Moment hierarchy for the transverse-field Ising ferromagnet on a bond-depleted simple cubic lattice, J = (−0.4, −1, −0.8), h = 1.5

Spins 1/2 with Pauli matrices X, Y, Z sit on an infinite simple cubic lattice with 4/9 of its bonds removed. Its 3D cell has three sites (A1, A2, B), and A1(1,0,0) is A1 shifted by (1,0,0) cells. Each cell's five bonds form three symmetry classes:
class 1, J₁ = −0.4: A1–A1(1,0,0), A2–A2(0,1,0) (making chains)
class 2, J₂ = −1: A1–B(0,0,1), A2–B (making three-site paths)
class 3, J₃ = −0.8: A1–A2 (making dimers)
H = Σ J ZᵢZⱼ − h Σ Xᵢ counts each bond once, with h = 1.5. Bound the ground-state energy per site, e.

Bounds and proved ranges are rounded outwards (lower ends down, upper ends up), and a tiny safety margin can shift even round values. Gaps and percentages come from the printed numbers.

Let z₁, z₂, z₃ be the means of ⟨ZZ⟩ over each class and x(A), x(B) those of ⟨X⟩ over each letter's sites. Then e = −(4/15)z₁ − (2/3)z₂ − (4/15)z₃ − x(A) − 0.5 x(B). Squares give a first bound. Products are symmetrized, so that anticommuting strings cancel, and a string outside H is bounded by ±1.
Call A1 site 0 and A1(1,0,0), A1(−1,0,0), B(0,0,1), A2 sites 1 to 4, with T₁ = Z₀Z₁+Z₀Z₂, T₂ = Z₀Z₃, T₃ = Z₀Z₄ and T₄ = X₀. For V = −1.28 + 0.13 T₁ + 0.27 T₂ + 0.27 T₃ + T₄,
  0 ≤ V² = 1.6384 − 0.3328 T₁ − 0.6912 T₂ − 0.6912 T₃ − 2.56 T₄ + 0.0169 T₁² + 0.0702 T₁T₂ + 0.0702 T₁T₃ + 0.26 T₁T₄ + 0.0729 T₂² + 0.1458 T₂T₃ + 0.54 T₂T₄ + 0.0729 T₃² + 0.54 T₃T₄ + T₄².
On average T₁ = 2z₁, T₂ = z₂, T₃ = z₃, T₄ = x(A), T₁² ≤ 4, T₁T₂ ≤ 2, T₁T₃ ≤ 2, T₁T₄ = 0, T₂² = 1, T₂T₃ ≤ 1, T₂T₄ = 0, T₃² = 1, T₃T₄ = 0 and T₄² = 1, so −0.6656 z₁ − 0.6912 z₂ − 0.6912 z₃ − 2.56 x(A) ≥ −3.2784.
Call B site 0 and A2, A1(0,0,−1) sites 1 to 2, with T₁ = Z₀Z₁+Z₀Z₂ and T₂ = X₀. For V = −1.28 + 0.4 T₁ + T₂,
  0 ≤ V² = 1.6384 − 1.024 T₁ − 2.56 T₂ + 0.16 T₁² + 0.8 T₁T₂ + T₂².
On average T₁ = 2z₂, T₂ = x(B), T₁² ≤ 4, T₁T₂ = 0 and T₂² = 1, so −2.048 z₂ − 2.56 x(B) ≥ −3.2784.
Multiplying by 0.3858 and 0.1953 and adding gives e ≥ −1.90508 + R, with the remainder R = −0.00988 z₁ − 0.00003 z₂ − 0.000002 z₃ − 0.01236 x(A) − 0.00004 x(B) (rounded away from zero). Since z₁ ≤ 1, z₂ ≤ 1, z₃ ≤ 1, x(A) ≤ 1 and x(B) ≤ 1, R ≥ −0.02232. So e ≥ −1.9274.

Any state bounds e from above. These repeat a unit along the given cell vectors, perhaps with commuting or disjoint gates on top, so that interval arithmetic can evaluate them on the infinite lattice.
optimized unit | repeated by | e ≤
three unentangled spins | (1,0,0) (0,1,0) (0,0,1) | −1.6723
three spins with 5 commuting gates exp(−iθSᶻSᶻ), one a bond, in local axes | (1,0,0) (0,1,0) (0,0,1) | −1.6978
one 15-site cluster | (2,−1,0) (1,2,0) (1,0,1) | −1.6963
one 15-site cluster joined by two 4-site gates | (2,−1,0) (1,2,0) (1,0,1) | −1.6982

The matrix ⟨P†Q⟩ over any list of operators is positive semidefinite in every state. A ground state averaged over symmetries keeps its energy, so entries can be equated under translations and 8 point operations, and many vanish or coincide by spin symmetries and time reversal. Optimizing over the remaining entries, or moments, is a semidefinite program, whose dual certificate is verified in interval arithmetic. Lists are centred on A1 and B, with 1 included, and reach is the sum of an operator's sites' distances from the centre, in bonds. For example, with A1, A1(1,0,0), B(0,0,1), A2 as sites 0 to 3, the matrix's real part includes
P \ Q | Z₀ | Z₁ | Z₂ | Z₃ | iY₀
Z₀ | 1 | z₁ | z₂ | z₃ | x(A)
Z₁ | z₁ | 1 | ⟨Z₁Z₂⟩ | ⟨Z₁Z₃⟩ | 0
Z₂ | z₂ | ⟨Z₁Z₂⟩ | 1 | ⟨Z₂Z₃⟩ | 0
Z₃ | z₃ | ⟨Z₁Z₃⟩ | ⟨Z₂Z₃⟩ | 1 | 0
iY₀ | x(A) | 0 | 0 | 0 | 1

rung | operators added (how many at each centre) | moments | e ≥ | relative gap to −1.6982 | uncertified z₁, z₂, z₃, x(A), x(B) | seconds
1 | X, Y, Z to reach 1 (15+9); H's own bond strings to reach 1 (4+2) | 34 | −1.7874 | 5.3% | 0.53, 0.59, 0.58, 0.72, 0.76 | <0.1
2 | X, Y, Z to reach 2 (45+27) | 138 | −1.7416 | 2.6% | 0.53, 0.57, 0.58, 0.69, 0.75 | <0.1
3 | other Pauli strings on bonds to reach 1 (32+16) | 263 | −1.7233 | 1.5% | 0.49, 0.54, 0.55, 0.71, 0.76 | 0.1
4 | products of spins two steps apart to reach 2 (144+63) | 1073 | −1.7172 | 1.1% | 0.48, 0.52, 0.53, 0.71, 0.77 | 0.8
5 | three-spin products to reach 2 (162+27) | 1114 | −1.7158 | 1.0% | 0.47, 0.52, 0.53, 0.72, 0.77 | 1
6 | H's own bond strings to reach 7 (98+68) | 4411 | −1.7148 | 0.98% | 0.47, 0.52, 0.53, 0.72, 0.77 | 24
Three-spin products live on connected triples.

Starting from rung 5's −1.7158, each group of operators is either dropped or extended by one shell:
operators | e ≥ if dropped | next reach (how many) | moments | e ≥ if extended
X, Y, Z | −1.7160 | not run | – | –
H's own bond strings | −1.7158 | 3 (14+8) | 1418 | −1.7153
other Pauli strings on bonds | −1.7162 | not run | – | –
products of spins two steps apart | −1.7181 | not run | – | –
three-spin products | −1.7172 | not run | – | –
Dropping products of spins two steps apart costs most, 0.0023 or 13% of that rung's gap. Adding other Pauli strings on bonds gained 0.0183 at first, but only 0.0004 of that is lost by dropping them now.

Rung 6 raises the −1.9274 worked out above to −1.7148, with a separate certificate that isn't printed. So −1.7148 ≤ e ≤ −1.6982, which is 0.0259 to 0.0425 below the unentangled state's −1.6723. Quantum Monte Carlo on 1200 sites at temperature 1/10 gives an uncertified −1.7020 ± 0.0003, 77% of the way from the lower bound to the upper. Minimizing and maximizing a mean under rung 5 and e ≤ −1.6982 bounds it too.
symmetry-averaged mean | rung 6, uncertified | best trial state | proved range
z₁ | 0.471 | 0.518 | 0.215 to 0.688
z₂ | 0.517 | 0.552 | 0.343 to 0.678
z₃ | 0.526 | 0.573 | not run
x(A) | 0.718 | 0.669 | not run
x(B) | 0.771 | 0.740 | 0.598 to 0.899
ZZ on A1–A2(1,0,0) (2 steps) | 0.446 | not run | 0.163 to 0.680
ZZ on A1–B(1,0,1) (2 steps) | 0.403 | not run | 0.147 to 0.626
ZZ on A1–A1(0,1,0) (3 steps) | 0.455 | not run | 0.055 to 0.699
ZZ on A1–A2(1,1,0) (3 steps) | 0.467 | not run | not run
ZZ on A1–A1(1,1,0) (4 steps) | 0.485 | not run | not run

At other values of h, rung 5 and a state with commuting gates, its repeating unit and angles chosen afresh for each row, give these bounds, beside some of the rung's uncertified means:
h | e ≥ | e ≤ | relative gap | x(A) | x(B) | ZZ on A1–A2(1,0,0)
0 | −1.2001 | −1.1999 | 0.017% | 0.00 | 0.00 | 1.00
0.5 | −1.2533 | −1.2531 | 0.016% | 0.20 | 0.25 | 0.96
1 | −1.4190 | −1.4160 | 0.21% | 0.43 | 0.51 | 0.81
2 | −2.1358 | −2.1160 | 0.94% | 0.91 | 0.92 | 0.13
2.5 | −2.6034 | −2.5947 | 0.34% | 0.95 | 0.95 | 0.05
3.5 | −3.5718 | −3.5690 | 0.078% | 0.98 | 0.98 | 0.02